Bounds at every coupling for a Coulomb-plus-quadratic potential in two dimensions

A particle in two dimensions has H = −∇² + V with V = −1/r + gr² (ħ²/2m = 1). E₀ is its lowest energy. Enclose E₀ for every g > 0 between two values of a single function.

Bounds are rounded outwards (lower ones down, upper ones up). Percentage gaps come from the rounded numbers as printed.

The ground state has no node, so work among radial states. Here ∇²ψ = ψ″ + ψ′/r, with weight r.

With s = 1/⟨1/r⟩, the square ‖ψ′ + aψ‖² ≥ 0 at the best a puts the kinetic energy at or above 1/(4s²), and ⟨r²⟩ ≥ s². So E₀ ≥ ε(g), the minimum of Φ(s) = gs² − 1/s + 1/(4s²). Setting Φ′ = 0 gives
  g = 1/(4s⁴) − 1/(2s³) and ε = 1/(2s²) − 3/(2s)
which is the global minimum, as Φ(t) − ε = (t − s)²[1/(4s²) + g(t² + 2st)]/t².

The state ψ = e^(−ar) with a = 1/(2s) saturates the first inequality, but has ⟨r²⟩ = 3/(2a²) = 6s². So ε(g) ≤ E₀ ≤ ε(6g), and as g → ∞ the ratio of the bounds tends to 6^(1/2) ≈ 2.45. At g = 1/10, 1 and 10, Φ is least near s = 0.4886, 0.4310 and 0.3116, and at 6 times those couplings near 0.4506, 0.3399 and 0.2198.

At three couplings, the last bounds on E₀ and their gap as a share of the kinetic energy are
g | lower | upper | numerical (uncertified) | kinetic energy (uncertified) | gap
1/10 | −0.976 | −0.866 | −0.876 | 1.20 | 9.2%
1 | −0.79 | −0.08 | −0.21 | 1.95 | 36%
10 | 0.3 | 3.6 | 2.8 | 4.38 | 75%